The spin population of C in triplet BeC from energy bounds alone

BeC has a bond of 1.67 Å, with z pointing from Be to C. Ĥ is the Coulomb Hamiltonian of 6 electrons (4 more are frozen) in 8 orbitals: 3σ² 4σ² 1π² of Hartree–Fock (ROHF) in cc-pVTZ, and the 4 virtual combinations closest to the ANO-RCC-MB space. Its rounded integrals define a finite-basis problem, not the continuum one. Energies are in mEh, with totals counted from E(ROHF) = −52.269 Eh. The spin-averaged Fock levels are 3σ −729 (72% on C), 4σ −317 (61% on C), 1π −117 (81% on C), 5σ −4 (71% on Be), 2π 174 (81% on Be) and 6σ 493 (62% on Be). Percentages are uncertified weights of orbitals on atoms and, below, of vectors in excitations i → a of the ROHF determinant (only the largest are listed).

ψ is the lowest of 384 ³A₂ states (in C₂v), and A is the spin population of C, n↑ − n↓ on that atom for the largest S_z. Operators are projected on these states. Atomic orbitals are the valence ANO-RCC-MB functions, projected on the active orbitals and Löwdin-orthogonalized. Enclose ⟨A⟩ in ψ from the concavity of the lowest energy of Ĥ + λA, using a sharp floor under the second level and these trial states, found anew at each λ in fixed orbitals: configuration interaction truncated by excitation rank. Bounds are rounded outwards. Widths are taken from the printed bounds; other table entries, intermediate steps and diagnostics use unrounded values.

As exceptions, the worked example's bounds on ⟨A⟩, its δ, each λ* and ratios quoted in the text come from the printed numbers. The Ritz bound U is rounded up, and Temple's L down.

The ROHF value is 1.62. A's spectrum lies between A₋ = −2 and A₊ = 4. With ψ as a trial state, the lowest ³A₂ level of Ĥ + λ(A − 1.62) obeys E₀(λ) ≤ E₀(0) + λ(⟨A⟩ − 1.62). So ⟨A⟩ is enclosed by a Ritz bound U ≥ E₀(0) and Temple's L = E − σ²/(β − E) ≤ E₀(±λ), where E and σ are a trial state's mean energy and spread. β is the second level (at λ = 0, 73% 4σ → 5σ) rounded down, and is proved by an untimed Cholesky factorization after lifting the lowest state. λ is in mEh.

CISDTQ (349 functions) has U = −103.31. At λ = 20, L = −98.423 − 22.485²/(−38 + 98.423) ≈ −106.80, so ⟨A⟩ ≥ 1.62 + (−106.80 + 103.31)/20 ≈ 1.44. At λ = −50, L = −129.917 − 22.951²/(−5 + 129.917) ≈ −134.14, so ⟨A⟩ ≤ 1.62 + (−103.31 + 134.14)/50 ≈ 2.24.
λ | E | σ | β | L | ⟨A⟩
−200 | −250.21 | 31.5 | 10 | −254.03 | ≤ 2.38
−100 | −165.81 | 25.1 | 11 | −169.39 | ≤ 2.29
−50 | −129.92 | 23.0 | −5 | −134.14 | ≤ 2.24
−20 | −112.22 | 22.3 | −19 | −117.54 | ≤ 2.34
−10 | −107.38 | 22.2 | −24 | −113.29 | ≤ 2.62
0 | −103.31 | 22.2 | −29 | −109.96 | –
5 | −101.63 | 22.3 | −31 | −108.65 | ≥ 0.55
10 | −100.23 | 22.3 | −33 | −107.65 | ≥ 1.18
20 | −98.42 | 22.5 | −38 | −106.80 | ≥ 1.44
50 | −103.16 | 22.5 | −51 | −112.88 | ≥ 1.42
100 | −140.84 | 21.2 | −95 | −150.64 | ≥ 1.14

Summed over excited states, the uncertified curvature −E₀″(0) is χ = 2×0.530²/75 (73% 4σ → 5σ) + 2×0.163²/139 (63% 4σ → 5σ) + 2×0.273²/244 (43% 4σ 1π → 5σ 2π) + 2×0.285²/313 (36% 1π → 2π) + … ≈ 0.00985. If the uncertainty δ = U − L(0) = 6.65 and χ stayed constant, ±λ would give a width of 2δ/λ + χλ, which is least, 0.72, at λ* = √(13.30/0.00985) ≈ 37. Of the actual 0.80, rounding aside, about 62% comes from the errors of L, 36% from curvature and the rest from the error of U.

For each trial space, trying round λ in a range set by λ*, the excitation gap and A's spread, and with the width in units of 0.359, the distance from ROHF's 1.622 to the uncertified true 1.981:
trial | dimension | ms each | δ | λ* | best λ tried | lower | upper | width
ROHF | 1 | <0.1 | no bound, as E > β | – | – | – | – | –
CIS | 15 | 0.1 | no bound, as E > β | – | – | – | – | –
CISD | 85 | 0.3 | 200 | 200 | 100, −200 | A₋ | 3.0 | 14
CISDT | 227 | 1 | 62 | 110 | ±200 | −0.1 | 2.5 | 7.2
CISDTQ | 349 | 3 | 6.7 | 37 | 20, −50 | 1.44 | 2.24 | 2.2
CISDTQ5 | 383 | 4 | 0.0016 | 0.57 | ±0.5 | 1.975 | 1.987 | 0.033

From CISDTQ to CISDTQ5, δ shrinks 4200-fold and the width 67-fold. The ROHF value, 1.6218, is first excluded by CISDTQ5, and that proves that correlation in this space raises ⟨A⟩ by 0.353 to 0.366. ⟨A⟩ is positive, as CISDTQ is the first to prove. Of the uncertified shift, 0.359, changes of spin occupation (chiefly 3σ +0.013, 4σ +0.135, 1π −0.152, 5σ −0.034 and 2π +0.035) supply −0.034. The other 0.393 is off-diagonal, A_pq times the spin density matrix, with its largest term from 4σ–5σ (2×0.411×0.368 ≈ 0.30).

Varying Be–C, with new orbitals but λ kept near its best value above, CISDTQ5 gives:
Be–C | ROHF value | β − U | δ | λ | lower | upper
1.50 Å | 1.43 | 69 | 0.016 | ±2 | 1.941 | 1.980
1.67 Å | 1.62 | 75 | 0.0016 | ±0.5 | 1.975 | 1.987
2.00 Å | 1.87 | 82 | 0.021 | ±2 | 2.001 | 2.038
2.30 Å | 1.95 | 88 | 0.0071 | ±2 | 2.019 | 2.036
2.70 Å | 1.98 | 94 | 0.00067 | ±1 | 2.0142 | 2.0169